Spin conditions in density-matrix bounds: CF₂⁻ with C–F1 at 2.9 Å, (5e, 5o)

The model geometry is C2v, with these bond lengths in Å: each C–F 1.43. Angle: F1–C–F2 100°. From there C–F1 is set to 2.9 Å, the pieces moving rigidly. H is the Coulomb Hamiltonian of 5 electrons in the 5 natural orbitals of a ²A″ CASSCF/cc-pVDZ solution, with 10 inner orbitals (8 a′, 2 a″) kept full. This finite model is defined by its integrals in double precision, and its lower bounds say nothing about the continuum.

Orbitals (Cs labels; main atomic weights; outer means beyond the valence shells):
1 (a′): on F1; F1 2p 87%, F1 2s 9%
2 (a′): σ(C–F2); F2 2p 69%, C 2p 28%
3 (a″): C 2pπ
4 (a′): σ*(C–F2); C 2p 55%, F2 2p 20%, non-valence 11%
5 (a′): outer F1 p

The determinant Φ with occupations |22100⟩ and unpaired spins up lies at −236.5501 hartree. E is H's lowest doublet eigenvalue, in millihartree (mEh) from there, and −E will be called the correlation energy. How much does each way of imposing the spin tighten the lower bound, and can the bounds order the doublet and the quartet of this H?

Energy bounds are rounded outwards (lower ones down, upper ones up). The gaps and percentages that follow come from the printed numbers, and are rounded up where marked ≤.

⟨H⟩ is linear in the one- and two-electron density matrices (the moments), so its minimum under conditions that every state obeys is a lower bound, here certified in interval arithmetic. The minimizing moments are called the optimum. With annihilators a, occupations n = a†a and their total N, ⟨B†B⟩ ≥ 0 for any linear combination B of monomials aa (D), a†a† (Q) or a†a (G). For aaa (T1) or a†aa (T2), the three-electron terms cancel in ⟨B†B + BB†⟩ ≥ 0. T2′ is ⟨B†B + CC†⟩ ≥ 0, where C is of type a†aa and B adds single annihilators to it.

Full CI (35 ²A″ functions) gives a state Ψ with the leading weights |22100⟩ 0.979, |20120⟩ 0.013, |02102⟩ 0.0072, |21110⟩ 0.00047 and occupations 1.985, 1.973, 1.000, 0.027, 0.015. Ψ proves E ≤ −43.104 and is numerically exact, so a lower bound's gap to that is its own slack. The lowest quartet (⁴A″, led by |21110⟩ 0.988, |01112⟩ 0.0071) is at most 665.306 and the lowest sextet (⁶A″, led by |11111⟩ 1.00) is at most 1577.1.

With only ⟨X(N − 5)⟩ = 0, for X = 1 or a†a, every spin is admitted. ⟨X(S_z − 1/2)⟩ = 0 admits every S ≥ 1/2. ⟨S²⟩ = 3/4 can also be put on spin-averaged moments. One can also fix ⟨S²⟩ together with any S_z of the doublet. In the top component, S_z = 1/2, which is Ψ's and has 3 ↑ and 2 ↓ electrons, ⟨S₋S₊⟩ = 3/4 − 1/2×3/2 = 0, so ⟨XS₊⟩ = 0 as well.

Lower bounds on E, with gaps over the correlation energy:
imposed | moments | DQG | DQG+T1 | DQG+T1+T2′ | seconds | ⟨S²⟩ at DQG
no spin | 118 | −43.702 (1.4%) | −43.124 (0.046%) | −43.106 (≤ 0.0047%) | 0.1/0.2/0.5 | 0.77
S², averaged | 118 | −43.678 (1.3%) | −43.121 (0.039%) | −43.106 (≤ 0.0047%) | 0.1/0.2/0.5 | 0.75
S_z = 1/2 alone | 273 | −43.123 (0.044%) | −43.110 (0.014%) | −43.105 (≤ 0.0024%) | 0.3/0.4/1.8 | 0.75
S², S_z = 1/2, S₊ | 273 | −43.123 (0.044%) | −43.110 (0.014%) | −43.105 (≤ 0.0024%) | 0.3/0.4/1.8 | 0.75

The top component closes 97% of the averaged DQG gap.

Even in the top component, the DQG optimum violates T1, for example on orbitals 1 [on F1], 2 [σ(C–F2)] and 5 [outer F1 p]. For B = a₅↑a₂↓a₁↓ (braces are anticommutators), {B†, B} = n₁↓n₂↓n₅↑ + (1−n₁↓)(1−n₂↓)(1−n₅↑) = 1 − n₁↓ − n₂↓ − n₅↑ + n₁↓n₂↓ + n₁↓n₅↑ + n₂↓n₅↑ has the mean 0.00001 in Ψ, but −0.00002 in that optimum. Alone, this inequality gains next to nothing.

With averaged moments, the DQG optimum violates T1, for example on orbitals 1 [on F1], 3 [C 2pπ] and 5 [outer F1 p]. For B = a₅↓a₃↑a₁↑, {B†, B} = n₁↑n₃↑n₅↓ + (1−n₁↑)(1−n₃↑)(1−n₅↓) = 1 − n₁↑ − n₃↑ − n₅↓ + n₁↑n₃↑ + n₁↑n₅↓ + n₃↑n₅↓ has the rounded mean 0.000 in the averaged Ψ, but −0.004 in that optimum.

With averaged moments, the DQG optimum violates T2, for example on orbitals 1 [on F1] and 3 [C 2pπ]. For B = a†₁↓a₃↑a₁↑, {B†, B} = n₁↑(1−n₁↓)n₃↑ + (1−n₁↑)n₁↓(1−n₃↑) = n₁↓ − n₁↑n₁↓ + n₁↑n₃↑ − n₁↓n₃↑ has the rounded mean 0.000 in the averaged Ψ, but −0.007 in that optimum.

The quartet is bounded with averaged moments and ⟨S²⟩ = 15/4. With the top component's bounds and the two trial energies, that encloses its height above the doublet.
conditions | quartet ≥ | at least | at most
DQG | 548.1 | 548.1 − (−43.104) = 591.204 | 665.306 − (−43.123) = 708.429
DQG+T1 | 564.4 | 564.4 − (−43.104) = 607.504 | 665.306 − (−43.110) = 708.416
DQG+T1+T2′ | 564.4 | 564.4 − (−43.104) = 607.504 | 665.306 − (−43.105) = 708.411
DQG proves that the doublet is the lower of the two in these orbitals, and the last rung pins the splitting to a width of 100.907, or 14% of the trial energies' difference.